Bounds from closed walks for the attractive Hubbard model on the square lattice at n = 1

Spin-½ electrons move on an infinite two-dimensional lattice. The bond vectors, in the lattice basis, are (1,0), (0,1). Each site has four bonds.

  H = −Σ_bonds t T_ij + Σ_sites U d_i,

with T_ij = Σ_σ (c†_iσ c_jσ + h.c.), n_i = n_i↑ + n_i↓ and d_i = n_i↑ n_i↓. Here t = 1 and U = −1. There is n = 1 electron per site, and e is the ground-state energy per site. What do closed walks prove about e and ⟨d⟩?

Bounds are rounded outwards (lower ones down, upper ones up). Gaps come from the printed bounds, as does the percentage after “at least”, which is rounded down.

The Langer–Mattis bound. The lattice is bipartite, so averaging over particle–hole conjugation makes every ⟨n_iσ⟩ = ½. Then b_iσ = (2n_i,−σ − 1)c_iσ has {b, b†} = 1 and ⟨{c, b†}⟩ = 0, so c and b obey Pauli's principle as two orbitals would. Since d = (c†b + b†c)/4 + n_σ/2, H is quadratic in them apart from U/4 per site, and a level ε of the hopping matrix gives the block [[ε, −0.125], [−0.125, 0]] for each spin. Filling the negative levels gives
  e ≥ −0.25 − avg √(ε² + 0.0625),
where avg is the mean over that matrix's spectrum. The Fermi sea in a staggered potential ±Δ, averaged over its sign, has ⟨d_i⟩ = ¼ + m_i², m_i being its staggered shift of ⟨n_i↑⟩. With |U|m² ≥ 2Δm − Δ²/|U|,
  e ≤ −0.25 + Δ² − avg √(ε² + Δ²).

The band is ε = −2 cos k₁ − 2 cos k₂. Let w count the walks of j steps to each site. Then Σw², averaged over the start, is M_2j = avg ε^2j.
  From the origin, by j:
    1: 1 on (−1,0), (0,−1), (0,1), (1,0). Σw² = 4.
    2: 4 on (0,0); 2 on (−1,−1), (−1,1), (1,−1), (1,1); 1 on (−2,0), (0,−2), (0,2), (2,0). Σw² = 36.
    3: 9 on (−1,0), (0,−1), (0,1), (1,0); 3 on (−2,−1), (−2,1), (−1,−2), (−1,2), (1,−2), (1,2), (2,−1), (2,1); 1 on (−3,0), (0,−3), (0,3), (3,0). Σw² = 400.
    4: 36 on (0,0); 24 on 4 sites; 16 on 4 sites; 6 on 4 sites; 4 on 8 sites; 1 on 4 sites. Σw² = 4900.
    5: 100 on 4 sites; 50 on 8 sites; 25 on 4 sites; 10 on 8 sites; 5 on 8 sites; 1 on 4 sites. Σw² = 63504.
    6: 400 on (0,0); 300 on 4 sites; 225 on 4 sites; 120 on 4 sites; 90 on 8 sites; 36 on 4 sites; 20 on 4 sites; 15 on 8 sites; 6 on 8 sites; 1 on 4 sites. Σw² = 853776.
So M_2 = 4, M_4 = 36, M_6 = 400, M_8 = 4900, M_10 = 63504 and M_12 = 853776.

In x = ε², the square root has negative even derivatives and positive odd ones. So Gauss's quadrature overestimates its mean, and Radau's, with an extra node at x = 0, underestimates it.
  One Gauss node, at M_2: e ≥ −0.25 − √(4 + 0.0625) ≥ −2.2656.
  One Radau node, at M_4/M_2 = 9 with weight M_2²/M_4 = 4/9, and Δ = 0.3: −0.25 + 0.09 − (5/9) × 0.3 − (4/9)√(9 + 0.09) gives e ≤ −1.6666.
More nodes are zeros of the orthogonal polynomials P_(j+1) = εP_j − a_j P_(j−1), with a_j = 4, 5, 3.8, 409/95, 30095/7771, ≈4.1692. Numbers marked ≈ are rounded from exact fractions, which the later steps use. An equation with ≈ has rounded coefficients, and the nodes solve the exact one. Each sum is of weight × square root, and its bound is certified from unrounded values.
  Gauss, to M_6: 5x² − 64x + 76 = 0 at 1.32457 and 11.47543; 0.73643 × 1.17774 + 0.26357 × 3.39675 ≈ 1.76260, so e ≥ −2.0126.
  Radau, to M_8, Δ = 0.23: 19x² − 325x + 1025 = 0 at 4.17084 and 12.93443; 0.39903 × 0.23000 + 0.43056 × 2.05517 + 0.17041 × 3.60379 ≈ 1.59077, so e ≤ −1.7878.
  Gauss, to M_10: 409x³ − 8580x² + 42339x − 24076 = 0 at 0.652158, 6.554285 and 13.771552; 0.580627 × 0.845374 + 0.298461 × 2.572311 + 0.120912 × 3.719416 ≈ 1.708304, so e ≥ −1.9584.
  Radau, to M_12, Δ = 0.19: x³ − 25.147x² + 174.83x − 283.78 ≈ 0 at 2.33397, 8.48728 and 14.32596; 0.31625 × 0.19000 + 0.37786 × 1.53950 + 0.21649 × 2.91948 + 0.08940 × 3.78973 ≈ 1.61264, so e ≤ −1.8265.
Walks of 16 steps give −1.9383 ≤ e ≤ −1.8437, and of 24 steps give −1.9242 ≤ e ≤ −1.8582, and of 32 steps give −1.9198 ≤ e ≤ −1.8640, in <0.1 s. By Radau's rule the lower formula is at most −1.9146.

Anderson's bound instead spreads one cell of H − μN over equivalent terms of an operator h on the sites 01 02 10 11 12 21, numbered from 1, and takes its lowest level over all particle numbers. Sites are named by position, so 10 is the site at (1,0). The best weights, at μ = −0.5, round to
  h = −(T_14 + T_45)/2 − (T_34 + T_46)/2 − d_4 + 0.5 n_4.
With 0, 1, 2, … electrons the lowest levels are about 0.00, −0.78, −1.766, −1.766, −1.766, −1.766, −1.766, −1.766, −1.766, −1.766, −1.766, −0.78, 0.00. The proved minimum gives e ≥ −1.7656 − 0.5 = −2.2656.
Below, U varies, and the best bounds' gap is relative to U/2 minus the upper bound.
U | Langer–Mattis | cluster | upper bound | gap
−0.25 | −1.6975 | −2.0635 | −1.6685 | 1.9%
−0.5 | −1.7674 | −2.1290 | −1.7332 | 2.3%
−1 | −1.9198 | −2.2656 | −1.8640 | 4.1%
−2 | −2.2606 | −2.5616 | −2.1380 | 11%
−4 | −3.0256 | −3.2324 | −2.7970 | 29%
The cluster is better in no row. At large |U| the two formulas tend to U/2 − 8/|U| and U/2 − 4/|U|.

At U = −1, a Hartree–Fock state with no appreciable local spins and about equal densities on all sites improves the upper bound to −1.8710, so at least 12% of the gap between the two 32-step bounds lies on the upper side. Thus −1.9198 ≤ e ≤ −1.8710. The lower bound comes from walks of 32 steps, by a separate certificate that is not shown. Since e is concave in U with slope ⟨d⟩, the chord to U = 0 gives ⟨d⟩ ≥ (−1.6324 + 1.8710)/1 ≥ 0.238, no better than the obvious ¼, and that to U = −4 gives ⟨d⟩ ≤ (−1.8710 + 3.0256)/3 ≤ 0.385. The bound −1.6324 at U = 0 is from the same Gauss rule. Uncertified, the 32-step lower bound's slope is 0.319, and the best trial state has 0.250.